Umbrella motion of pentafluoroaniline

Let x measure the pyramidal distortion at N in pentafluoroaniline (SMILES Nc1c(F)c(F)c(F)c(F)c1F), as mass-weighted distance from planarity along a relaxed path, in units of 0.63 √u Å. In cm⁻¹, on the whole line,

H = −42.5 d²/dx² + V, V = −1229.5x² + 892.6x⁴.

V was fitted to MP2/def2-TZVP energies for |x| ≤ 1.0 (rms error 4 cm⁻¹); the rounded numbers define H. Bound the lowest even and odd levels, E₀ and E₁, and their difference δ. All claims are about this model, not about experiment.

Bounds, including derived ones and any figure marked "at most", are rounded outwards (lower ones down, upper ones up). Widths, ratios and the percentage come from the printed numbers.

V has minima of −423.4 at x = ±0.830, with harmonic quantum 646.6. A tangent to V as a function of x² is an oscillator that lies under it:

V ≈ −437.4 + 20.14x² + 892.6(x² − 0.7)².

Dropping the last term gives E₀ ≥ −409, from −437.4 + √(42.5·20.14). That falls short of the best upper bound below by 94% of the zero-point energy, 253.8. The tangent at x² = 0.78 gives E₁ ≥ −294, from −543.1 + 3√(42.5·162.956).

Bazley and Fox keep part of what was dropped: R² ≥ RPR for any projector P. For that take

V = −6033.976 + 3412.02x² + 892.6(x² − 2.6)².

Its oscillator has states |n⟩ at −6033.976 + 380.803(2n + 1), and R = x² − 2.6 has ⟨n|R|n⟩ = 0.05580(2n + 1) − 2.6 and ⟨n + 2|R|n⟩ = 0.05580√((n + 1)(n + 2)). The rest of V is 892.6R². With P on the first N states of a given parity, only finitely many levels move. For N = 1, R|0⟩ = −2.544|0⟩ + 0.07892|2⟩, so the even block is

[124.6, −179.2; −179.2, −4124.4],

with lowest eigenvalue at least −4132; the first unmoved even level is −2607. The smaller of the two bounds E₀, and is still below the tangent bound. Upper ends in the table are Ritz values in the same N + 1 states.

N | E₀ | E₁ | δ | width/final δ | time
1 | [−4132, −27] | [−3376, 81] | [−3349, 4213] | 120 | 8 ms
2 | [−2623, −115] | [−1876, −55] | [−1761, 2568] | 67 | 7 ms
4 | [−173.7, −168.8] | [−105.64, −104.92] | [63.1, 68.8] | 0.088 | 9 ms
6 | [−169.646, −169.551] | [−105.105, −105.071] | [64.44, 64.58] | 0.0022 | 9 ms
8 | [−169.55754, −169.55703] | [−105.07439, −105.07404] | [64.48264, 64.48350] | 1.3×10⁻⁵ | 10 ms
10 | [−169.5570741, −169.5570708] | [−105.0740721, −105.0740688] | [64.482998, 64.483006] | 1.2×10⁻⁷ | 10 ms

The two brackets separate at N = 4. At N = 4 the lower bound on E₀ is off by at most 4.2 and the upper one by at most 0.76. The last row also gives E₂ in [259.58002, 259.58005] and E₃ in [586.67985, 586.67992]. Since E₀ < V(0) = 0, the ground state of pentafluoroaniline dips at planarity; the higher eigenvalues of the last row's matrices show that exactly 2 levels lie below the barrier. E₃ − E₂ is 5.1 times δ. The semiclassical estimate 646.6·exp(−0.705)/√(eπ) = 109, with the barrier integral at the harmonic level, is 1.69 times δ.

With the same V and other masses, and R chosen afresh for each:

change | kinetic coefficient | N | E₀ | δ | lower end/64.482998
D for H throughout | 25.3 | 10 | [−208.246, −208.245] | [23.012, 23.013] | 0.357
T for H throughout | 18.6 | 10 | [−231.260, −231.259] | [10.705, 10.706] | 0.166

Gaps and ratios use the printed bounds unless stated. Intermediate decimals and uncertified values are each rounded from full precision. The final bounds are the row N = 10, and the worked block is the row N = 1.